The three lowest ³Pᵉ levels of Li⁺, with the repulsion screened at κ = 1.5

Two electrons move in continuous space around a fixed nucleus of charge 3. In atomic units,
H = p₁²/2 + p₂²/2 − 3/r₁ − 3/r₂ + exp(−1.5r₁₂)/r₁₂.
The ³Pᵉ sector has L = 1, even parity and antisymmetry in the positions of 1 and 2. It has no s orbitals, so its continuum starts at E∞ = −1.125, the 2p energy of Li²⁺. Enclose its lowest levels E₁ ≤ E₂ ≤ E₃, relative to the binding energies Bₖ = E∞ − Eₖ, taking the bound on E₄ from a homotopy.

Bounds and the final ranges are rounded outwards (lower ends down, upper ends up), but Ritz values along the path to the nearest. Gaps, shortfalls and margins come from the printed numbers, unless stated otherwise.

The start. Dropping exp(−1.5r₁₂)/r₁₂ leaves the hydrogenic H(0), whose lowest ³Pᵉ levels are at least −2.2500 (2p²), −1.6250 (2p3p), −1.4063 (2p4p), −1.3050 (2p5p), −1.2500 (2p6p), −1.2169 (2p7p), −1.1954 (2p8p), −1.1806 (2p9p) and −1.1700 (2p10p).

The homotopy. H(t) = H(0) + t × exp(−1.5r₁₂)/r₁₂ increases with t, so a lower bound on a level holds for all later t. Each step picks a t at which level j is still under the known bound ρ on level j + 1, and bounds level j by Temple's inequality, Eⱼ ≥ ⟨H⟩ − σ²/(ρ − ⟨H⟩), for a function of 107 terms with variance σ². It starts from H(0)'s level 5 less a small allowance, and rounds each bound down:
t | known | ⟨H(t)⟩ | σ² | new
1 | E₅ ≥ −1.2501 | −1.30205 | 5.15e-6 | E₄ ≥ −1.3022
So the index falls from 5 to 4, and that level's Ritz value at t = 1 is −1.3021.

The lowest Ritz values along the path, in the homotopy's space of 107 terms:
t | E₁ | E₂ | E₃ | E₄
0 | −2.2500 | −1.6250 | −1.4063 | −1.3050
0.25 | −2.2391 | −1.6209 | −1.4047 | −1.3042
0.5 | −2.2286 | −1.6170 | −1.4032 | −1.3035
0.75 | −2.2184 | −1.6132 | −1.4017 | −1.3028
1 | −2.2086 | −1.6095 | −1.4003 | −1.3021

Temple and Lehmann. Take the bound on E₄ as ρ = −1.3022. No level lies between E₃ and ρ, so (H − E₃)(H + 1.3022) ≥ 0. Any ψ with ⟨H⟩ < −1.3022 and variance σ² then gives E₃ ≥ ⟨H⟩ − σ²/(−1.3022 − ⟨H⟩). Temple's bound uses the third Rayleigh–Ritz function, and Lehmann's the function that maximizes the right-hand side, among
ψ = AP(Ω) exp(−1.5r₁ − 0.65r₂) + AP(Ω − 2) exp(−2.2r₁ − 2.2r₂) − (1 ↔ 2),
where wⱼ = xⱼ + iyⱼ, A = w₁z₂ − z₁w₂, and each P(n) is any polynomial of degree n in r₁, r₂, r₁₂ (absent for n < 0). The table gives the Ritz upper bound, that function's variance, the two lower bounds, and the gap from Lehmann to Ritz.
Ω | terms | Ritz | σ² | Temple | Lehmann | gap/B₃ | seconds
1 | 4 | −0.92 | 0.366 | – | – | – | 0.04
2 | 11 | −1.3953 | 0.00343 | −1.433 | −1.407 | 0.042 | 0.1
3 | 23 | −1.40019 | 3.735e-4 | −1.4041 | −1.4025 | 0.0084 | 0.2
4 | 42 | −1.40031 | 3.89e-5 | −1.40071 | −1.40051 | 7.3e-4 | 0.4
5 | 69 | −1.4003159 | 6.14e-6 | −1.400379 | −1.400352 | 1.3e-4 | 0.8
6 | 106 | −1.40031629 | 1.25e-6 | −1.400330 | −1.4003236 | 2.7e-5 | 2
7 | 154 | −1.40031636 | 2.48e-7 | −1.4003189 | −1.4003179 | 5.6e-6 | 3
Up to Ω = 1 the Ritz value exceeds −1.3022, so no lower bound is given. Interval arithmetic certifies −1.4003179 ≤ E₃ ≤ −1.40031636, and the upper bound gives the scale B₃ ≈ 0.2753.

A certificate of 10 terms:
ψ = (1 − 0.852r₂ + 0.249r₂² − 0.0421r₂³ + 0.00333r₂⁴) A exp(−1.5r₁ − 0.65r₂) + (−0.192 − 0.448r₂ + 0.208r₁₂ + 0.235r₂r₁₂ − 0.0866r₁₂²) A exp(−2.2r₁ − 2.2r₂) − (1 ↔ 2)
has ⟨H⟩ ≈ −1.354645 and σ² ≈ 0.002419. Subtracting 0.002419/0.052445 gives E₃ ≥ −1.40077, which is 0.0016 B₃ short of the upper bound. Refitting without each term in turn, with unrounded coefficients, multiplies the shortfall by 1.8, 1.9, 3.6, 5.4, 3.9, 1.3, 1.3, 1.3, 1.2, 1.2.

Uncertified moments of three trial functions for E₃, where a cusp is the mean logarithmic slope of ψ/A at contact:
function | Ritz, Ω = 3 | Lehmann, Ω = 3 | Ritz, Ω = 7
⟨r₁⟩ = ⟨r₂⟩ | 4.756 | 4.896 | 4.748
⟨r₁₂⟩ | 8.049 | 8.319 | 8.034
⟨1/r₁₂⟩ | 0.1630 | 0.1547 | 0.1640
cusp in r₁ (Kato's value: −1.5) | −1.495 | −1.503 | −1.499
cusp in r₁₂ (Kato's value: 0.25) | 0.103 | 0.117 | 0.245

Level 2. The lower bound on E₃, rounded down, now serves as ρ = −1.401, with
ψ = AP(Ω) exp(−1.5r₁ − 1.1r₂) + AP(Ω − 2) exp(−2.2r₁ − 2.2r₂) − (1 ↔ 2).
Ω | terms | Ritz | σ² | Temple | Lehmann | gap/B₂ | seconds
1 | 4 | −1.5957 | 0.01645 | −1.681 | −1.674 | 0.16 | 0.05
2 | 11 | −1.6093 | 0.00128 | −1.6155 | −1.6135 | 0.0087 | 0.1
3 | 23 | −1.60946 | 3.46e-4 | −1.6112 | −1.6106 | 0.0024 | 0.2
4 | 42 | −1.60948 | 5.91e-5 | −1.60977 | −1.60969 | 4.3e-4 | 0.4
5 | 69 | −1.609489 | 7.81e-6 | −1.609527 | −1.609517 | 5.8e-5 | 0.6
6 | 106 | −1.60948952 | 8.94e-7 | −1.6094939 | −1.6094928 | 6.8e-6 | 1
7 | 154 | −1.609489557 | 1.07e-7 | −1.60949008 | −1.60948994 | 7.9e-7 | 3
So −1.60948994 ≤ E₂ ≤ −1.609489557, and the upper bound gives the scale B₂ ≈ 0.4845.

A certificate of 9 terms:
ψ = (r₂ − 0.12r₁ − 0.53r₂² + 0.03r₂³) A exp(−1.5r₁ − 1.1r₂) + (1.4 + 1.7r₂ + 0.28r₁₂ + 0.69r₂r₁₂ − 0.22r₁₂²) A exp(−2.2r₁ − 2.2r₂) − (1 ↔ 2)
has ⟨H⟩ ≈ −1.60825 and σ² ≈ 7.07e-4. Subtracting 7.07e-4/0.20725 gives E₂ ≥ −1.6117, which is 0.0046 B₂ short of the upper bound. Refitted without each term in turn, the shortfall grows by factors of 8.0, 2.7, 7.0, 1.9, 12, 5.8, 1.5, 2.5, 2.3.

Where the slack in E₂ is. By quadrature, each range of the larger distance holds these shares of the Ritz function's probability and variance:
max(r₁, r₂) | probability at Ω = 6 | σ² at Ω = 2 | σ² at Ω = 6
below 0.7 | 0.2% | 18.3% | 4.7%
0.7 to 2 | 14.0% | 67.9% | 56.7%
2 to 5 | 53.9% | 11.7% | 36.1%
5 to 10 | 31.8% | 2.1% | 2.4%
above 10 | 0.1% | < 0.1% | 0.1%

Level 1. The lower bound on E₂, rounded down, now serves as ρ = −1.61, with
ψ = AP(Ω) exp(−1.5r₁ − 1.5r₂) + AP(Ω − 2) exp(−3.3r₁ − 3.3r₂) − (1 ↔ 2).
Ω | terms | Ritz | σ² | Temple | Lehmann | gap/B₁ | seconds
0 | 1 | −2.205 | 0.0103 | −2.223 | −2.223 | 0.017 | 0.02
1 | 3 | −2.20818 | 0.00325 | −2.2137 | −2.2123 | 0.0038 | 0.03
2 | 8 | −2.20855 | 0.00100 | −2.2103 | −2.2096 | 9.7e-4 | 0.1
3 | 16 | −2.208625 | 2.33e-4 | −2.20902 | −2.20887 | 2.3e-4 | 0.2
5 | 47 | −2.2086399 | 6.44e-6 | −2.208651 | −2.2086465 | 6.1e-6 | 0.5
7 | 104 | −2.208640231 | 7.93e-8 | −2.20864037 | −2.208640314 | 7.7e-8 | 2
So −2.208640314 ≤ E₁ ≤ −2.208640231, and the upper bound gives the scale B₁ ≈ 1.084.

A certificate of 8 terms:
ψ = (1 + 0.2r₁₂ − 0.07r₁₂² + 0.0079r₂³ + 0.012r₁₂³ − 0.00081r₁₂⁴) A exp(−1.5r₁ − 1.5r₂) + (−0.49r₂ − 0.62r₁r₂²) A exp(−3.3r₁ − 3.3r₂) − (1 ↔ 2)
has ⟨H⟩ ≈ −2.208028 and σ² ≈ 4.95e-4. Subtracting 4.95e-4/0.598028 gives E₁ ≥ −2.20886, which is 2.0e-4 B₁ short of the upper bound. Refitted without each term in turn, the shortfall grows by factors of 100, 17, 5.4, 1.4, 2.7, 1.8, 2.2, 1.7.

What mattered for E₁. With the space at Ω = 5 restricted in one way at a time, the unrounded bounds lie this far from the unrounded Ritz value at Ω = 7, in units of B₁:
restriction | terms | Ritz above | Lehmann below
full space | 47 | 2.8e-7 | 5.8e-6
without exp(−3.3r₁ − 3.3r₂) | 34 | 9.1e-7 | 1.7e-5
no r₁₂ in P | 18 | 7.4e-4 | 0.0020
even powers of r₁₂ in P | 28 | 1.8e-4 | 0.0016
P linear in r₁₂ | 31 | 7.6e-5 | 0.0010
P quadratic in r₁₂ | 39 | 8.7e-6 | 2.1e-4

What the starting level buys:
start at t = 0 | steps in t | E₄ ≥ | margin over E₃'s upper bound, in B₃
E₄ ≥ −1.305 | none | −1.305 | 0.35
E₅ ≥ −1.2501 | 1 | −1.3022 | 0.36
E₆ ≥ −1.2169 | 1, 1 | −1.3022 | 0.36
E₇ ≥ −1.1954 | 1, 1, 1 | −1.3022 | 0.36
E₈ ≥ −1.1806 | 1, 1, 1, 1 | −1.3022 | 0.36
E₉ ≥ −1.17 | 1, 1, 1, 1, 1 | −1.3022 | 0.36

What follows. One unit of energy is about 27.211 eV, and the approximate values come from the lower ends. The last 2 columns show how far each lower bound falls short of the best upper one, divided by that level's scale.
k | Bₖ | ≈ Bₖ in eV | H(0) | Lehmann
1 | 1.083640231 to 1.083640314 | 29.5 | 0.038 | 7.7e-8
2 | 0.484489557 to 0.484489940 | 13.2 | 0.032 | 7.9e-7
3 | 0.27531636 to 0.27531790 | 7.49 | 0.022 | 5.6e-6
The fourth ³Pᵉ level is bound by at most 0.18.